A lower bound worked in full for PF₂⁺, (4e, 3o)

The model geometry is C2v, with these bond lengths in Å: each P–F 1.53. Angle: F1–P–F2 102°. H is the Coulomb Hamiltonian of 4 electrons in the 3 natural orbitals of a ¹A₁ CASSCF/def2-SVP solution, with 14 inner orbitals (8 a₁, 1 b₁, 5 b₂) kept full.

Orbitals (C2v labels; main atomic weights):
1 (b₁): π(P–F); F 2p 86%, P 3p 13%
2 (a₂): nonbonding π; F 2p 99%
3 (b₁): π*(P–F); P 3p 60%, F 2p 11%, non-valence 29%

With E_pq = Σ_σ a†_pσ a_qσ, and leaving out the constant energy of the nuclei and inner orbitals, H = Σ h_pq E_pq + ½ Σ (pq|rs)(E_pq E_rs − δ_qr E_ps). The integrals below, rounded to whole millihartrees (mEh), define this finite model, whose lower bounds say nothing about the continuum. Those not related to them by permutation symmetry are zero.
h₁₁ = −2283, h₂₂ = −2289, h₃₃ = −1430, h₁₃ = 216
(11|11) = 498, (22|22) = 553, (33|33) = 447, (11|22) = 522, (11|33) = 448, (22|33) = 455
(12|12) = 292, (13|13) = 98, (23|23) = 109
(11|13) = −103, (12|23) = −155, (13|22) = −129, (13|33) = −56

Enclose its lowest singlet energy E by a trial state and a certificate short enough to check.

Energy bounds are rounded outwards (lower ones down, upper ones up), and floors on eigenvalues are rounded down. Gaps come from the printed energies.

The determinant Φ with occupations |220⟩ has E₀ = 2h₁₁ + 2h₂₂ + (11|11) + (22|22) + 4(11|22) − 2(12|12) = −6589. These orthogonal functions have its spin:
E₃₂²Φ/2, with coupling to Φ (23|23) = 109, lies −2h₂₂ + 2h₃₃ − (22|22) + (33|33) − 4(11|22) + 4(11|33) + 2(12|12) − 2(13|13) = 1704 above it
E₃₁²Φ/2, with coupling to Φ (13|13) = 98, lies −2h₁₁ + 2h₃₃ − (11|11) + (33|33) − 4(11|22) + 4(22|33) + 2(12|12) − 2(23|23) = 1753 above it
On Φ and these, H − E₀ has the lower triangle [0; 109, 1704; 98, 292, 1753]. The coefficients 1, −0.06, −0.05 give E ≤ −6589 − 10.6111/1.0061 ≤ −6599.54. Full CI, which is numerically exact, gives E ≤ −6599.614, so the correlation energy E₀ − E is 10.614 mEh.

On 4 electrons, H is a sum over pairs of K = (h + h′)/3 + v, where h and h′ act on the pair's two electrons and v is their repulsion. A singlet has on average 3 singlet and 3 triplet pairs. Each costs at least K's lowest eigenvalue for its spin (the D condition). The normalized pair 11 has 2×(−2283)/3 + 498 = −1024.0, and 12 has (−2283 − 2289)/3 + 522 ± 292. Here are K's blocks, as rounded lower triangles, each with a floor on its eigenvalues that was proved by exact elimination.
Singlet 11, 13, 22, 33: [−1024.0; −43.8, −691.7; 292.0, −219.2, −973.0; 98.0, 22.6, 109.0, −506.3] ≥ −1315.7
Singlet 12, 23: [−710.0; −212.0, −675.7] ≥ −905.6
Triplet 12, 23: [−1294.0; −98.0, −893.7] ≥ −1316.8
Triplet 13: at least −887.7
So E ≥ −3×1315.7 − 3×1316.8 = −7897.5, a gap of 12228% of the correlation energy.

Holes give the Q condition. The full shell has the Fock elements F₁₁ = −2283 + 498 + 2×522 − 292 + 2×448 − 98 = −235, F₂₂ = −2289 + 553 + 2×522 − 292 + 2×455 − 109 = −183, F₃₃ = −1430 + 447 + 2×448 − 98 + 2×455 − 109 = 616 and F₁₃ = −46, and the energy tr(h + F) = −5804. Its 2 holes have −F for h and the same repulsion, and form one singlet pair.
Singlet 11, 13, 22, 33: [968.00; −80.61, 165.00; 292.00, −219.20, 919.00; 98.00, −14.14, 109.00, −785.00] ≥ −795.62
Singlet 12, 23: [1232.00; −238.00, 131.00] ≥ 81.75
So E ≥ −5804 − 795.62 = −6599.62, which is exact but for rounding, since any state of one pair is allowed.